A ground-state bootstrap for a spin-½ chain with XZ, X and Z terms

Each site n ∈ ℤ has a spin ½, with Pauli matrices Xₙ, Yₙ, Zₙ, and

H = Σₙ [−XₙZₙ₊₁ + 0.75 Xₙ + 0.5 Zₙ].

Without a trial state, bound ⟨Zₙ⟩ and the energy per site, e, in every translation-invariant ground state.

Bounds are rounded outwards (lower ones down, upper ones up). Widths and percentages come from the printed bounds.

A ground state is stationary and no local operator A can lower its energy, so ⟨[H, A]⟩ = 0 and ⟨A†[H, A]⟩ ≥ 0. Here

[H, Xₙ] = 2i(0.5Yₙ − Xₙ₋₁Yₙ),
[H, Yₙ] = 2i(−0.5Xₙ + 0.75Zₙ + Xₙ₋₁Xₙ − ZₙZₙ₊₁),
[H, Zₙ] = 2i(−0.75Yₙ + YₙZₙ₊₁).

A semidefinite program over locally translation-invariant density matrices on three spins gives only ⟨Zₙ⟩ ≥ −1. Each line adds one equation, or the real part of one inequality, rescaled and with its strings translated to the origin. It was picked for its gain and brevity, from up to 12 violated ones tried at that step. Its value at the previous optimum and the program's new bound follow. Any last steps that gained almost nothing are left out.
- A = Y₁: ⟨2X₁ − 3Z₁ − 4X₁X₂ + 4Z₁Z₂⟩ = 0 (was 7.00), and now ⟨Zₙ⟩ ≥ −0.663.
- A = Y₁X₂: ⟨2X₁X₂ − 2Y₁Y₂ − 3Z₁X₂ − 4X₁X₂X₃⟩ = 0 (was 1.06), and now ⟨Zₙ⟩ ≥ −0.655.
- A = Z₁Y₂X₃: ⟨3Y₁Y₂X₃ + 2Z₁X₂X₃ − 2Z₁Y₂Y₃ − 3Z₁Z₂X₃⟩ = 0 (was 0.69), and now ⟨Zₙ⟩ ≥ −0.651.

Starting afresh from ⟨Zₙ⟩ ≤ 1:
- A = Y₂ − iX₁X₂ + iZ₁X₂: ⟨4X₁ + 15Z₁ − 4X₁X₂ − 16X₁Z₂ + 4Z₁Z₂⟩ ≤ −8 (was 19.00), and now ⟨Zₙ⟩ ≤ 0.234.
- A = Y₁X₂ − iZ₁X₂: ⟨X₁ + Z₁⟩ ≤ −1 (was 0.35), and now ⟨Zₙ⟩ ≤ 0.001.
- A = Y₁: ⟨2X₁ − 3Z₁ − 4X₁X₂ + 4Z₁Z₂⟩ = 0 (was −6.00), and now ⟨Zₙ⟩ ≤ −0.325.
- A = X₁X₂ − 2iY₁X₂ − Z₁X₂: ⟨X₁ + 25Z₁ − 4X₁X₂ − 16X₁Z₂ + 12Z₁Z₂⟩ ≤ −20 (was −7.94), and now ⟨Zₙ⟩ ≤ −0.427.

Starting afresh from e ≤ 0.915:
- A = Y₁Y₂ − iZ₁Y₂ − Z₁Z₂: ⟨15X₁ − Z₁ + 6X₁X₂ − 8X₁Z₂ − 4X₁Z₃ − 4X₁X₂Z₃⟩ ≤ −6 (was 23.43), and now e ≤ 0.012.
- A = 2X₁ − iY₁ + iY₁X₂: ⟨9X₁ − 7Z₁ + 3X₁X₂ + 14X₁Z₂ + 2Z₁X₂ − 8X₁X₃ − 4X₁Z₂X₃⟩ ≥ 4 (was −10.61), and now e ≤ −0.225.
- A = 2X₂ − iY₂ + iX₁Y₂: ⟨9X₁ − 11Z₁ + 3X₁X₂ + 20X₁Z₂ − 4X₁X₂Z₃⟩ ≥ 12 (was −1.39), and now e ≤ −0.534.

The state may be averaged over complex conjugation and over the Pauli strings that commute with H, which settles many equations. With the remaining ones that fit the window (for single strings A within it), and the inequalities of all A on k adjacent spins, the bounds are as follows. Widths are those of e, relative to the estimate |e| ≈ 1.43388 from the trial state below.

spins | k | equations | ⟨Zₙ⟩ | e | width / |e| | time
3 | 2 | 7 | −0.651 to −0.627 | −1.4355 to −1.405 | 2.1% | 0.07 s
4 | 3 | 28 | −0.64614 to −0.6440 | −1.4355 to −1.43355 | 0.14% | 0.4 s
5 | 3 | 121 | −0.64614 to −0.64555 | −1.43396 to −1.43355 | 0.029% | 2 s
6 | 3 | 496 | −0.64575 to −0.64555 | −1.43396 to −1.43384 | 0.0084% | 32 s

A matrix-product state of bond dimension 8 has ⟨Zₙ⟩ = −0.6457 and proves e ≤ −1.43388. On five spins:

conditions | ⟨Zₙ⟩
equations only | −0.64614 to 0.764
equations, k = 1 | −0.64614 to −0.266
equations, k = 2 | −0.64614 to −0.6398
equations, k = 3 | −0.64614 to −0.64555
e ≤ −1.43388 only | −0.656 to −0.635
equations, k = 3, e ≤ −1.43388 | −0.64572 to −0.64555

The interval from commutators, of width 0.00059, is 36 times narrower than the one from the trial energy, of width 0.021. Without a trial state, the best bounds are −0.64575 ≤ ⟨Zₙ⟩ ≤ −0.64555 and −1.43396 ≤ e ≤ −1.43384. They come from the first table's row for six spins. The programs' certificates are not printed.